Moment hierarchy for the spin-1/2 Heisenberg model on the bond-decorated triangular lattice

Spins 1/2 sit on the infinite triangular lattice with an extra site on every bond. Its 2D cell has four sites (A, B1 to B3), and B1(1,−1) is B1 shifted by (1,−1) cells. Each cell's six bonds are equivalent, with J = 1: A–B1, A–B1(1,−1), A–B2, A–B2(0,1), A–B3, A–B3(−1,0).
H = Σ J Sᵢ·Sⱼ counts each bond once, with ħ = 1. Bound the ground-state energy per site, e.

Bounds and proved ranges are rounded outwards (lower ends down, upper ends up), and a tiny safety margin can shift even round values. Gaps and percentages come from the printed numbers.

Let c be the mean of ⟨S·S⟩ over the bonds. Then e = 1.5 c. Squares give a first bound. Their four-spin terms cancel by S×S = iS, and an unbonded pair is given its extreme S·S.
Let S be A's spin, and L the sum over B1, B1(1,−1), B2, B2(0,1), B3, B3(−1,0). For U = −4S − 0.5 L + iS×L and V = 2 + S·L,
  0 ≤ U†·U + V² = 16 + 14S·L + L².
On average S·L = 6c and L² ≤ 12, so 84c ≥ −28.
Multiplying by 1/56 gives e ≥ −0.5000.

Any state bounds e from above. These repeat a unit along the given cell vectors, perhaps with commuting or disjoint gates on top, so that interval arithmetic can evaluate them on the infinite lattice.
optimized unit | repeated by | e ≤
four unentangled spins | (1,0) (0,1) | −0.375 + 10⁻⁶
four spins with 6 commuting gates exp(−iθSᶻSᶻ), one a bond, in local axes | (1,0) (0,1) | −0.4801
one 16-site cluster | (2,0) (0,2) | −0.4560
one 16-site cluster joined by four 4-site gates | (2,−2) (1,1) | −0.4852

The matrix ⟨P†Q⟩ over any list of operators is positive semidefinite in every state. A ground state averaged over symmetries keeps its energy, so entries can be equated under translations and 12 point operations, and many vanish or coincide by spin symmetries and time reversal. Optimizing over the remaining entries, or moments, is a semidefinite program, whose dual certificate is verified in interval arithmetic. Lists are centred on A and B1, with 1 included, and reach is the sum of an operator's sites' distances from the centre, in bonds. For example, with A, B1, B2 as sites 0 to 2, the matrix's real part, summed over components, includes
P \ Q | S₀ | S₁ | S₂ | iS₀×S₁ | iS₀×S₂
S₀ | 3/4 | c | c | −c | −c
S₁ | c | 3/4 | ⟨S₁·S₂⟩ | c | 0
S₂ | c | ⟨S₁·S₂⟩ | 3/4 | 0 | c
iS₀×S₁ | −c | c | 0 | 3/8 − (1/2)c | (1/2)⟨S₁·S₂⟩
iS₀×S₂ | −c | 0 | c | (1/2)⟨S₁·S₂⟩ | 3/8 − (1/2)c

rung | operators added (how many at each centre) | moments | e ≥ | relative gap to −0.4852 | seconds
1 | Sᵢ to reach 1 (7+3) | 5 | −1.1251 | 132% | <0.1
2 | Sᵢ to reach 6 (109+113) | 110 | −1.1251 | 132% | 0.1
3 | Sᵢ·Sⱼ on bonds to reach 9 (114+82) | 233 | −0.7151 | 47% | 0.4
4 | Sᵢ×Sⱼ on bonds to reach 7 (60+60) | 385 | −0.5362 | 11% | 0.9
5 | rank-2 SᵢSⱼ on bonds to reach 7 (60+60) | 385 | −0.5362 | 11% | 1
6 | products of spins two steps apart to reach 2 (63+33) | 835 | −0.4924 | 1.5% | 2
7 | three-spin products to reach 3 (84+44) | 1380 | −0.4892 | 0.82% | 4
8 | Sᵢ×Sⱼ on bonds to reach 11 (144+144); rank-2 SᵢSⱼ on bonds to reach 9 (114+82); products of spins two steps apart to reach 6 (423+291); three-spin products to reach 5 (84+124) | 4449 | −0.4886 | 0.70% | 63
Rank 2 is the symmetric traceless part of the tensor product, and pairs two steps apart get all three products. Three-spin products live on connected triples, as Sᵢ(Sⱼ·Sₖ) and Sᵢ·(Sⱼ×Sₖ). The levels of a six-arm star require 6c ≥ −2, but rungs 1, 2, 3, 4 and 5 have −4.500, −4.500, −2.860, −2.145 and −2.145. Rung 6 has −1.970.

Starting from rung 7's −0.4892, each group of operators is either dropped or extended by one shell, and the extensions' gains were used to choose rung 8:
operators | e ≥ if dropped | next reach (how many) | moments | e ≥ if extended
Sᵢ | −0.4912 | 7 (169+133) | 1627 | −0.4892
Sᵢ·Sⱼ on bonds | −0.4892 | 11 (144+144) | 1517 | −0.4892
Sᵢ×Sⱼ on bonds | −0.4954 | 9 (114+82) | 1614 | −0.4891
rank-2 SᵢSⱼ on bonds | −0.4892 | 9 (114+82) | 1614 | −0.4892
products of spins two steps apart | −0.4904 | 4 (171+129) | 1971 | −0.4888
three-spin products | −0.4924 | 5 (84+124) | 2281 | −0.4891
Dropping Sᵢ×Sⱼ on bonds costs most, 0.0062 or 155% of that rung's gap. Of the extensions that were run, that of products of spins two steps apart gains most, 0.0004 or 10% of that rung's gap. Adding Sᵢ·Sⱼ on bonds gained 0.41 at first, but none of that is lost by dropping them now.

Rung 8 raises the −0.5000 worked out above to −0.4886, with a separate certificate that isn't printed. So −0.4886 ≤ e ≤ −0.4852, which is 0.1102 to 0.1136 below the unentangled state's −0.375. Quantum Monte Carlo on 896 sites at temperature 1/40 gives an uncertified −0.4860 ± 0.0001, 76% of the way from the lower bound to the upper. Minimizing and maximizing a mean under rung 7 and e ≤ −0.4852 bounds it too.
symmetry-averaged mean | rung 8, uncertified | proved range
S·S on A–A(1,0) (2 steps) | 0.168 | 0.129 to 0.202
S·S on A–B1(1,0) (3 steps) | −0.186 | −0.232 to −0.139
S·S on A–B1(−1,0) (3 steps) | −0.183 | −0.223 to −0.136
S·S on A–A(1,1) (4 steps) | 0.149 | 0.070 to 0.214 (valid, but the solve stopped short)
S·S on A–A(2,0) (4 steps) | 0.147 | 0.057 to 0.216

At other values of the spin S, rung 7 and a state with commuting gates, its repeating unit and angles chosen afresh for each row, give these bounds, beside the rung's uncertified means, all divided by S²:
S | e/S² ≥ | e/S² ≤ | relative gap | c | S·S on A–A(1,0)
1 | −1.7242 | −1.6989 | 1.5% | −1.15 | 0.81
3/2 | −1.6479 | −1.6301 | 1.1% | −1.10 | 0.87
2 | −1.6103 | −1.5966 | 0.86% | −1.07 | 0.90
5/2 | −1.5879 | −1.5768 | 0.70% | −1.06 | 0.92
3 | −1.5731 | −1.5637 | 0.60% | −1.05 | 0.93